Ground-state bootstrap of a circuit of five Josephson junctions on three islands

Superconducting islands 1, 2 and 3 and the ground, 0, are joined by the junctions 1–0 (area 0.5), 1–2, 2–0 (area 0.5), 2–3 (flux phase π) and 3–0. A junction of the default area, 1, has capacitance C and Josephson energy 10, in units of e²/2C. H = 4nᵀc⁻¹n + V, where c is the capacitance matrix in units of C, nⱼ = −i ∂/∂φⱼ counts Cooper pairs, with no cut-off, and
  V = −5 cos φ₁ − 5 cos φ₂ − 10 cos φ₃ − 10 cos(φ₁ − φ₂) + 10 cos(φ₂ − φ₃).
Bound the ground energy E₀ on both sides.

Bounds, including derived ones, are rounded outwards (lower ones down, upper ones up). Gaps and growth factors come from the printed numbers.

Here c = [1.5, −1, 0; −1, 2.5, −1; 0, −1, 2], so the charging energy is 4n₁² + 4n₁n₂ + 2n₁n₃ + 3n₂² + 3n₂n₃ + 2.75n₃². The ground state is invariant under (φ₁, φ₂, φ₃) → (−φ₁, −φ₂, −φ₃). For an angle θ, write i[H, θ] = 2κm with [θ, m] = i, and V′ = i[m, V]. The stationarity of m sin tθ is the recursion 2κt⟨m cos tθ m⟩ = ⟨V′ sin tθ⟩ − ½κt³⟨cos tθ⟩. For instance, at t = 1:
  θ = φ₁: κ = 4, m = n₁ + 0.5n₂ + 0.25n₃, V′ = 5 sin φ₁ + 2.5 sin φ₂ + 2.5 sin φ₃ + 5 sin(φ₁ − φ₂) − 2.5 sin(φ₂ − φ₃)
    ⟨m cos θ m⟩ = (10 − 8⟨cos φ₁⟩ + 10⟨cos φ₂⟩ − 10⟨cos 2φ₁⟩ − 5⟨cos(φ₁ + φ₂)⟩ − 5⟨cos(φ₁ + φ₃)⟩ + 5⟨cos(φ₁ − φ₃)⟩ + 5⟨cos(φ₁ − φ₂)⟩ − 10⟨cos(2φ₁ − φ₂)⟩ + 5⟨cos(φ₁ + φ₂ − φ₃)⟩ − 5⟨cos(φ₁ − φ₂ + φ₃)⟩)/32
  θ = φ₁ − φ₂: κ = 3, m = (4n₁ − 2n₂ − n₃)/6, V′ = (10 sin φ₁ − 5 sin φ₂ − 5 sin φ₃ + 30 sin(φ₁ − φ₂) + 5 sin(φ₂ − φ₃))/3
    ⟨m cos θ m⟩ = (30 + 5⟨cos φ₁⟩ + 10⟨cos φ₂⟩ − 5⟨cos(φ₁ − φ₃)⟩ − 9⟨cos(φ₁ − φ₂)⟩ − 10⟨cos(2φ₁ − φ₂)⟩ + 5⟨cos(φ₁ − φ₂ + φ₃)⟩ − 5⟨cos(φ₁ − φ₂ − φ₃)⟩ − 5⟨cos(φ₁ − 2φ₂)⟩ − 30⟨cos(2φ₁ − 2φ₂)⟩ + 5⟨cos(φ₁ − 2φ₂ + φ₃)⟩)/36

For a real periodic F, H is the local energy ε = (H exp F)/exp F plus a positive form in the operators ∂ⱼ − ∂ⱼF. Take
  F = 0.5 cos φ₁ + 0.6 cos φ₂ + 1.1 cos φ₃ + 1.1 cos(φ₁ − φ₂) − 1.1 cos(φ₂ − φ₃)
  ∂₁F = −0.5 sin φ₁ − 1.1 sin(φ₁ − φ₂)
  ∂₂F = −0.6 sin φ₂ + 1.1 sin(φ₁ − φ₂) + 1.1 sin(φ₂ − φ₃)
  ∂₃F = −1.1 sin φ₃ − 1.1 sin(φ₂ − φ₃)
  ε = −6.1825 − 3.66 cos φ₁ − 2.7875 cos φ₂ − 5.985 cos φ₃ + 0.5 cos 2φ₁ + 0.6 cos(φ₁ + φ₂) + 0.55 cos(φ₁ + φ₃) + 0.055 cos(φ₁ − φ₃) − 7.3 cos(φ₁ − φ₂) + 0.54 cos 2φ₂ + 0.99 cos(φ₂ + φ₃) + 5.985 cos(φ₂ − φ₃) + 1.66375 cos 2φ₃ + 1.1 cos(2φ₁ − φ₂) − 0.55 cos(φ₁ + φ₂ − φ₃) − 0.055 cos(φ₁ − φ₂ + φ₃) + 0.605 cos(φ₁ − φ₂ − φ₃) + 0.66 cos(φ₁ − 2φ₂) − 0.99 cos(2φ₂ − φ₃) − 1.5125 cos(φ₂ − 2φ₃) + 1.815 cos(2φ₁ − 2φ₂) − 0.605 cos(φ₁ − 2φ₂ + φ₃) + 1.66375 cos(2φ₂ − 2φ₃)
A sum of squares proves ε ≥ −18, so E₀ ≥ −18.

At level L, an operator O combines products of up to L of V's exponentials, and of up to L − 1 with one nⱼ. Every state has ⟨O†O⟩ ≥ 0, and the ground state is stationary and has ⟨O†[H, O]⟩ ≥ 0 too. The least and greatest ⟨H⟩ that they allow bound E₀, by exactly checked semidefinite duals. The gap is from the lower bound to the best trial energy, relative to the zero-point energy, E₀ − min V ≈ 9.73.

L | operators | lower, from ⟨O†O⟩ alone | lower | upper | gap | seconds
1 | 14 | −18.09 | −17.55 | none | 0.15 | 0.08
2 | 78 | −16.27 | −16.108 | −13.75 | 0.0038 | 15

Trial states give E₀ ≤ −13.03 (a product state) and E₀ ≤ −16.071 (all |nⱼ| ≤ 9). With constraints left out at level 2:

restriction | lower | distance from the best trial energy grows by
no new operator uses φ₁ | −16.18 | ×2.9
no new operator uses φ₂ − φ₃ | −16.26 | ×5.1
no new operator uses φ₃ | −16.26 | ×5.1

The constraints bound other means too. The last two columns are uncertified.

mean of | certified at level 2, with ⟨H⟩ ≤ the trial energy | an optimum of ⟨O†O⟩ ≥ 0 at level 1 | product state
cos φ₁ | [0.35, 0.49] | 0.50 | 0.61
cos(φ₁ − φ₂) | [0.756, 0.776] | 0.77 | 0.60
cos φ₂ | [0.16, 0.30] | 0.28 | 0.38
cos(φ₂ − φ₃) | [−0.51, −0.39] | −0.49 | −0.26

O = −0.5 sin φ₁ − 0.5 sin φ₂ + sin φ₃ + 0.5 sin(φ₁ − φ₂) − sin(φ₂ − φ₃) has zero mean, ⟨O[H, O]⟩ ≤ 3.528 and ⟨O²⟩ ≥ 4.052, so E₁ − E₀ ≤ 0.871 (diagonalization gives 0.572). With a flux phase of 0 on junction 2–3 instead, level 2 and a trial state put E₀ in [−27.1881, −27.1808], lower by at least 11.0. The harmonic approximation min V + ½Σω, with min V ≈ −25.803 and ω ≈ 6.52, 6.69, 8.29, gives −15.053, which is provably too high.